The zero-point energy of springs on a graph of six sites and seven bonds

Each site has a position x and a momentum p = −i∂/∂x. Enclose the lowest eigenvalue E₀ of
  2H = Σ pᵢ² + x₁² + x₂² + 4x₃² + 4x₄² + x₅² + x₆² + 4(x₁ − x₂)² + 3(x₁ − x₃)² + 3(x₂ − x₄)² + 4(x₃ − x₅)² + 4(x₃ − x₆)² + 4(x₄ − x₅)² + 4(x₄ − x₆)²

Bounds are rounded outwards (lower ones down, upper ones up), and the rounded matrix W has its diagonal lowered where the proof needs it. Percentages come from the rounded numbers as printed.

The potential is xᵀKx/2, with K = [[8, −4, −3, 0, 0, 0], [−4, 8, 0, −3, 0, 0], [−3, 0, 15, 0, −4, −4], [0, −3, 0, 15, −4, −4], [0, 0, −4, −4, 9, 0], [0, 0, −4, −4, 0, 9]]. Dropping the springs gives E₀ ≥ 4, and a product of Gaussians gives E₀ ≤ ½Σ√Kᵢᵢ = 3 + 2√2 + √15 ≤ 9.7015. The exact answer is ½ tr √K, so let W be a rounded, symmetric √K. With A = ∇ + Wx and R = K − W², 2H = A†·A + ΣWᵢᵢ + xᵀRx. If R is diagonally dominant then R ⪰ 0, and ½ tr W is a lower bound. The energy of the state exp(−xᵀWx/2) exceeds that by ¼ tr(RW⁻¹), which is at most (tr R)/(4w) if W ⪰ w > 0.

Keeping only the diagonal and the bonds, take W = [[2.4, −0.8, −0.5, 0, 0, 0], [−0.8, 2.4, 0, −0.5, 0, 0], [−0.5, 0, 3.4, 0, −0.6, −0.6], [0, −0.5, 0, 3.4, −0.6, −0.6], [0, 0, −0.6, −0.6, 2.4, 0], [0, 0, −0.6, −0.6, 0, 2.4]].
Then R = [[1.35, −0.16, −0.1, −0.4, −0.3, −0.3], [−0.16, 1.35, −0.4, −0.1, −0.3, −0.3], [−0.1, −0.4, 2.47, −0.72, −0.52, −0.52], [−0.4, −0.1, −0.72, 2.47, −0.52, −0.52], [−0.3, −0.3, −0.52, −0.52, 2.52, −0.72], [−0.3, −0.3, −0.52, −0.52, −0.72, 2.52]], whose diagonal dominates by 0.09, 0.09, 0.21, 0.21, 0.16, 0.16. So E₀ ≥ 8.2. Gershgorin's discs give w = 1.1, and E₀ ≤ 8.2 + 12.68/(4·1.1) = 1219/110 ≤ 11.0819, which does not improve on the earlier upper bound.

Take W = [[2.64, −0.76, −0.5, −0.08, −0.08, −0.08], [−0.76, 2.64, −0.08, −0.5, −0.08, −0.08], [−0.5, −0.08, 3.7, −0.12, −0.64, −0.64], [−0.08, −0.5, −0.12, 3.7, −0.64, −0.64], [−0.08, −0.08, −0.64, −0.64, 2.82, −0.14], [−0.08, −0.08, −0.64, −0.64, −0.14, 2.82]].
Then R = [[0.1836, −0.08, −0.0028, −0.0352, −0.0064, −0.0064], [−0.08, 0.1836, −0.0352, −0.0028, −0.0064, −0.0064], [−0.0028, −0.0352, 0.22, −0.0112, −0.04, −0.04], [−0.0352, −0.0028, −0.0112, 0.22, −0.04, −0.04], [−0.0064, −0.0064, −0.04, −0.04, 0.196, −0.0424], [−0.0064, −0.0064, −0.04, −0.04, −0.0424, 0.196]], whose diagonal dominates by 0.0528, 0.0528, 0.0908, 0.0908, 0.0608, 0.0608. So E₀ ≥ 9.16. Gershgorin's discs give w = 1.14, and E₀ ≤ 9.16 + 1.1992/(4·1.14) ≤ 9.4230.

Hence 9.16 ≤ E₀ ≤ 9.4230, a gap of 4.8% of the upper bound on what the springs add (9.423 − 4 = 5.423). Numerically (uncertified) E₀ ≈ 9.2567, so the upper bound has 63% of the slack.